Which solvable potential comes closest to an attractive power law?

In the continuum in three dimensions, H = −∇² + V(r) (ħ = 1, mass ½), with V(r) = −1/r^(2/3). With n radial nodes, bound the levels (n = 0, ℓ = 3), (n = 1, ℓ = 2), (n = 2, ℓ = 1) and (n = 2, ℓ = 3) by pointwise comparison with solvable potentials. Errors, in brackets, are relative to the binding energy.

Bounds are rounded outwards (lower ones down, upper ones up). Errors and the gap come from the printed numbers.

Let U be V plus the centrifugal term. If U − W ≥ c everywhere, min–max puts each level above c plus W's level, and U − W ≤ c puts it below. Each c is proved in interval arithmetic, for rounded parameters. Only some of the forms tried are listed. On each side the last is the best, leaving aside any that barely improves on a simpler one. Errors are measured from the middle of the node count's interval.

For n = 0, ℓ = 3, U = −1/r^(2/3) + 12/r², and a validated node count gives −0.094365 < E < −0.094364.
- The Coulomb form, W = s(s − 1)/r² − b/r, has the level −b²/(2n + 2s)². With s = 4 and b = 1.75: W = 12/r² − 1.75/r and U − W ≥ −0.04838, tightest at r ≈ 18. Adding −(1.75/8)² ≈ −0.04785 gives E ≥ −0.0963 (2.1%).
- The Pöschl–Teller form, W = α²s(s − 1)/sinh²(αr) − α²b(b + 1) sech²(αr), has the level −α²(b − s − 2n)² if b > s + 2n. With α = 0.051, s = 3.03 and b = 5.59: W = 0.0159984909/sinh²(0.051r) − 0.0958158981 sech²(0.051r) and U − W ≥ −0.077913, tightest at r ≈ 12 and 24. Adding −(0.051·2.56)² ≈ −0.017046 gives E ≥ −0.09496 (0.63%).
- From below, the search found no gain from moving s away from 4 in the Coulomb form.
- Pöschl–Teller, with α = 0.03, s = 4 and b = 13.9: W = 0.0108/sinh²(0.03r) − 0.186399 sech²(0.03r) and U − W ≤ 0.00034, tightest at r ≈ 21 and ∞. Adding −(0.03·9.9)² ≈ −0.08821 gives E ≤ −0.0878 (7.0%).
- Kratzer, with s = 5.71 and b = 3.45: W = 26.8941/r² − 3.45/r and U − W ≤ 0.00016, tightest at r ≈ 17. Adding −(3.45/11.42)² ≈ −0.09127 gives E ≤ −0.0911 (3.5%).
- The trigonometric Rosen–Morse form, W = s(s − 1)α²/sin²(αr) − bα cot(αr), has the level −b²/(2n + 2s)² + α²(n + s)² inside a wall at π/α. With α = 0.023, s = 4.37 and b = 1.93: W = 0.0077905301/sin²(0.023r) − 0.04439 cot(0.023r) and U − W ≤ −0.0556034, tightest at r ≈ 25. Adding 0.10051² − (1.93/8.74)² ≈ −0.038661 gives E ≤ −0.09426 (0.11%).
The gap is 0.74%. This is how far the two best curves lie from U:
r | 9.5 | 14 | 20 | 27 | 35
probability inside r | 2% | 15% | 51% | 85% | 98%
Pöschl–Teller, below | 0.00130 | 0.00022 | 0.00022 | 0.00018 | 0.00255
trigonometric Rosen–Morse, above | 0.00026 | 0.00005 | 0.00005 | 0.00001 | 0.00037

For n = 1, ℓ = 2, U = −1/r^(2/3) + 6/r², and a validated node count gives −0.090475 < E < −0.090474.
- Coulomb, with s = 3 and b = 1.76: W = 6/r² − 1.76/r and U − W ≥ −0.04783, tightest at r ≈ 18. Adding −(1.76/8)² ≈ −0.04840 gives E ≥ −0.0963 (6.4%).
- Pöschl–Teller, with α = 0.056, s = 2.07 and b = 5.98: W = 0.0069459264/sinh²(0.056r) − 0.1308978944 sech²(0.056r) and U − W ≥ −0.08124, tightest at r ≈ 7.3 and 27. Adding −(0.056·1.91)² ≈ −0.01144 gives E ≥ −0.0927 (2.5%).
- Pöschl–Teller, with α = 0.024, s = 3 and b = 16.4: W = 0.003456/sinh²(0.024r) − 0.16436736 sech²(0.024r) and U − W ≤ 0.0011, tightest at r ≈ 25 and ∞. Adding −(0.024·11.4)² ≈ −0.07486 gives E ≤ −0.0737 (19%).
- Kratzer, with s = 4.88 and b = 3.33: W = 18.9344/r² − 3.33/r and U − W ≤ 0.00015, tightest at r ≈ 16 and ∞. Adding −(3.33/11.76)² ≈ −0.08018 gives E ≤ −0.0800 (12%).
- Trigonometric Rosen–Morse, with α = 0.025, s = 3.38 and b = 1.82: W = 0.00502775/sin²(0.025r) − 0.0455 cot(0.025r) and U − W ≤ −0.058883, tightest at r ≈ 29. Adding 0.1095² − (1.82/8.76)² ≈ −0.031175 gives E ≤ −0.09005 (0.47%).

For n = 2, ℓ = 1, U = −1/r^(2/3) + 2/r², and a validated node count gives −0.08638 < E < −0.08637.
- Coulomb, with s = 2 and b = 1.76: W = 2/r² − 1.76/r and U − W ≥ −0.04783, tightest at r ≈ 18. Adding −(1.76/8)² ≈ −0.04840 gives E ≥ −0.0963 (11%).
- Pöschl–Teller, with α = 0.067, s = 1.18 and b = 6.41: W = 0.0009534636/sinh²(0.067r) − 0.2132189709 sech²(0.067r) and U − W ≥ −0.08689, tightest at r ≈ 3.8 and 28. Adding −(0.067·1.23)² ≈ −0.00679 gives E ≥ −0.0937 (8.5%).
- Pöschl–Teller, with α = 0.019, s = 2 and b = 19.3: W = 0.000722/sinh²(0.019r) − 0.14143619 sech²(0.019r) and U − W ≤ 0.00079, tightest at r ≈ 32 and ∞. Adding −(0.019·13.3)² ≈ −0.06386 gives E ≤ −0.0630 (27%).
- Kratzer, with s = 4.2 and b = 3.23: W = 13.44/r² − 3.23/r and U − W ≤ 0.0002, tightest at r ≈ 14 and ∞. Adding −(3.23/12.4)² ≈ −0.06785 gives E ≤ −0.0676 (22%).
- Trigonometric Rosen–Morse, with α = 0.028, s = 2.38 and b = 1.66: W = 0.0025749696/sin²(0.028r) − 0.04648 cot(0.028r) and U − W ≤ −0.06423, tightest at r ≈ 4.6 and 32. Adding 0.12264² − (1.66/8.76)² ≈ −0.020869 gives E ≤ −0.0850 (1.6%).

For n = 2, ℓ = 3, U = −1/r^(2/3) + 12/r², and a validated node count gives −0.059862 < E < −0.059861.
- Coulomb, with s = 4 and b = 2.15: W = 12/r² − 2.15/r and U − W ≥ −0.03205, tightest at r ≈ 34. Adding −(2.15/12)² ≈ −0.03210 gives E ≥ −0.0642 (7.2%).
- Pöschl–Teller, with α = 0.031, s = 2.62 and b = 9.36: W = 0.0040788684/sinh²(0.031r) − 0.0931877856 sech²(0.031r) and U − W ≥ −0.05433, tightest at r ≈ 12 and 51. Adding −(0.031·2.74)² ≈ −0.00721 gives E ≥ −0.0616 (2.9%).
- Pöschl–Teller, with α = 0.013, s = 4 and b = 24.9: W = 0.002028/sinh²(0.013r) − 0.10898979 sech²(0.013r) and U − W ≤ 0.00049, tightest at r ≈ 47 and ∞. Adding −(0.013·16.9)² ≈ −0.04827 gives E ≤ −0.0477 (20%).
- Kratzer, with s = 6.85 and b = 4.04: W = 40.0725/r² − 4.04/r and U − W ≤ 0.00004, tightest at r ≈ 28 and ∞. Adding −(4.04/17.7)² ≈ −0.05210 gives E ≤ −0.0520 (13%).
- Trigonometric Rosen–Morse, with α = 0.014, s = 4.57 and b = 2.2: W = 0.0031977204/sin²(0.014r) − 0.0308 cot(0.014r) and U − W ≤ −0.040007, tightest at r ≈ 53. Adding 0.09198² − (2.2/13.14)² ≈ −0.019572 gives E ≤ −0.05957 (0.49%).

By these comparisons, the step from (n = 0, ℓ = 3) up to (n = 1, ℓ = 2) is between 0.0015 and 0.0050, which proves their order.